Casimir inequalities for the spin-(1, ½, 1) Heisenberg trimerized chain

Each cell n ∈ ℤ has spins aₙ, bₙ and cₙ of lengths 1, ½ and 1 (ħ = 1), and

H = Σₙ [4 (aₙ·bₙ + bₙ·cₙ) + cₙ·aₙ₊₁].

Bound the ground-state energy per cell, e, in exact rationals by adding angular momenta.

Bounds and percentage ranges are rounded outwards (lower ends down, upper ends up), but a fraction's decimal after ≈ is rounded to the nearest. The gap and percentages come from the printed bounds.

Averaged over n, let x = ⟨aₙ·bₙ + bₙ·cₙ⟩/2 and y = ⟨cₙ·aₙ₊₁⟩, so that e = 8x + y. A block here is two groups of spins, with one coupling inside each and one between them. The pairs in a group of total length A add up to [A(A + 1) − Σs(s + 1)]/2, and groups of lengths A ≥ B have a scalar product in [−B(A + 1), AB]. A block's lowest level, averaged over its images under the lattice's symmetries, is a linear inequality on the means, and a linear program combines these.

Single bonds give x ≥ −1 and y ≥ −2, so e ≥ −8 − 2 = −10.

Blocks of three spins:
- b₁·(a₁ + c₁) ≥ −½×(2 + 1), so x ≥ −3/4 (the last optimum had −1).
- c₁·(b₁ + a₂) ≥ −1×(3/2 + 1), so x + y ≥ −5/2 (was −3).
Then e = 7x + (x + y) ≥ −21/4 − 5/2 = −31/4 = −7.75. An optimal point is x = −3/4, y = −7/4. Such blocks of four, five or six gain nothing in x and y alone.

All two-group blocks of up to six among seven consecutive spins (ordered a₁, b₁, c₁, a₂, …), with 12 unknowns, stay at −31/4.

From above, take products of blocks in which two groups at full length are coupled to their least total spin. The projection theorem gives the moments, and a bond between blocks has their product. Periods of 1, 2 and 3 cells were searched.
- Single spins, repeated every two cells: point a₁, c₁, b₂ up and b₁, a₂, c₂ down. Then x = −1/2 and y = −1, so e ≤ −5.
- Pairs, repeated every two cells: couple a₁ with b₁ to total spin ½, pointing up, so that ⟨a₁·b₁⟩ = −1, ⟨aᶻ₁⟩ = 2/3 and ⟨bᶻ₁⟩ = −1/6; likewise c₂ with b₂, pointing down; point c₁ up and a₂ down. Then x = (−2×1 − 2×1/6)/4 = −7/12 and y = (−1 − 4/9)/2 = −13/18, so e ≤ −97/18 ≈ −5.3889.
- Up to five spins, repeated every two cells: couple a₁ + c₁ (spin 2) with b₁ to total spin 3/2, pointing up, so that, for example, ⟨a₁·b₁⟩ = −3/4, ⟨aᶻ₁⟩ = 9/10 and ⟨bᶻ₁⟩ = −3/10; likewise a₂ + c₂ with b₂, pointing down. Then x = −3/4 and y = −81/100, so e ≤ −681/100 = −6.81.

Numerically, weighted clusters of 9 spins certify e ≥ −7.350 (0.4 s for the best cluster tried), and a matrix-product state of bond dimension 32 certifies e ≤ −7.275 (1 s). The gap between the rational bounds −31/4 and −681/100 is 0.940, about 13% of |e| ≈ 7.275. By the numerical bounds, the rational lower bound's own error is 42 to 51% of that gap.

The matrix-product state has x = −0.731 and y = −1.427 (uncertified). Its excess over −31/4 is the sum of each inequality's slack times its multiplier:

inequality | slack | multiplier | product
x ≥ −3/4 | 0.019 | 7 | 0.133
x + y ≥ −5/2 | 0.342 | 1 | 0.342

These products, from the rounded means, add up to 0.475.

With coupling J on the y bonds, e = 8x + Jy. The inequalities above give:

J | optimal x, y | e ≥
0 to 8 | −3/4, −7/4 | −6 − (7/4)J
8 to 16 | −1/2, −2 | −4 − 2J